As–H stretches of propargylarsine with 2 quanta

In propargylarsine (SMILES C#CC[AsH2]), with the dihedral C–C–As–(lone pair) near 60°, take 2 As–H bonds that share their As atom, namely those of the AsH₂ group, and no other motion. With Δrᵢ a bond's extension and Morse parameters a = (1.54, 1.53) Å⁻¹, let xᵢ = aᵢΔrᵢ ∈ ℝ, pᵢ = −i∂/∂xᵢ and yᵢ = 1 − exp(−xᵢ). Masses, angles and B3LYP/def2-SVP force constants, rounded, give in cm⁻¹

H = 40.2p₁² + 39.7p₂² − 0.03p₁p₂ + 29600y₁² + 29500y₂² − 320y₁y₂.

With eigenvalues E₀ ≤ E₁ ≤ … counted by multiplicity, enclose the cluster E₃ to E₅, in which the bonds share 2 quanta. All claims are about this model, not about experiment.

Bounds, including derived ones and the highest Ritz value, are rounded outwards (lower ones down, upper ones up), and the fraction paid for each cross term is rounded up. Percentages come from the printed numbers.

Uncoupled, the Morse levels are 2181.669(v + ½) − 40.2(v + ½)² for bond 1 and 2164.394(v + ½) − 39.7(v + ½)² for bond 2. In products of those states the cluster's diagonal energies are 6274.7 for |20⟩; 6338.3 for |11⟩; 6243.1 for |02⟩. Moving one quantum gives elements such as ⟨20|H|11⟩ = −8.2; for harmonic bonds 1 and 2 with a single quantum it would be −0.015·27.20 − 160/27.20 = −6.3, where 27.20 is the geometric mean of √(29600/40.2) and √(29500/39.7). The eigenvalues of this block are the usual local-mode estimate, and are not bounds.

To count levels, pay for each cross term out of its two squares (2|ab| ≤ a² + b²). That leaves 0.999 of the pᵢ² terms and 0.994 of the yᵢ² terms, so H is at least a sum of Morse oscillators with levels 2174.026(v + ½) − 40.1598(v + ½)² for bond 1 and 2156.812(v + ½) − 39.6603(v + ½)² for bond 2. It gives E₃ ≥ 6221.1, which is 21.3 too low. But it has just 6 states with at most 2 quanta, and the lowest of the others, |03⟩, proves E₆ ≥ 8139.9.

That is 1800 above the highest Ritz value in those 6 products, 6340.06, so Temple's inequality, with that Ritz vector's variance, gives E₅ ≥ 6339.98. For the other levels it would divide by spacings inside the cluster. Lehmann's method needs only the outer gap: if (H − λ)(H − 8139.9) is negative on a j-dimensional space, then E_(6−j) > λ. The table gives the distance between Lehmann's and Ritz's bounds before rounding (but with their floating-point margins), for three levels and for the widest in the cluster, which is also given relative to the cluster's spread of 97.7.

quanta in the basis | functions | E₀ | E₃ | E₅ | widest | widest/spread | time
≤ 2 | 6 | 0.00035 | 0.052 | 0.077 | 0.077 | 0.079% | 20 ms
≤ 4 | 15 | 2.4×10⁻⁶ | 0.0050 | 0.0058 | 0.0058 | 0.0059% | 20 ms
≤ 6 | 28 | 4.2×10⁻⁸ | 7.2×10⁻⁵ | 6.8×10⁻⁵ | 7.4×10⁻⁵ | 7.6×10⁻⁵% | 30 ms
≤ 8 | 45 | 1.7×10⁻⁸ | 1.6×10⁻⁶ | 1.3×10⁻⁶ | 1.7×10⁻⁶ | 1.7×10⁻⁶% | 40 ms

The best enclosures are 2152.94091 ≤ E₀ ≤ 2152.94092 and the following. The last column is the Ritz state's weight on products with all quanta in one bond, uncertified.

level | enclosure | block's eigenvalue | which is | weight
E₃ | [6242.35530, 6242.35532] | 6242.3823 | too high | 0.99
E₄ | [6273.64565, 6273.64566] | 6273.6732 | too high | 0.99
E₅ | [6340.01827, 6340.01828] | 6340.0470 | too high | 0.02

The same calculation encloses the lower clusters. The lowest 2 levels of a cluster span [20.154, 20.155] with 1 quantum and [31.290, 31.291] with 2. So for these As–H bonds the span provably grows from 1 to 2 quanta.

Gaps and ratios use the printed bounds unless stated. Intermediate decimals and uncertified values are each rounded from full precision.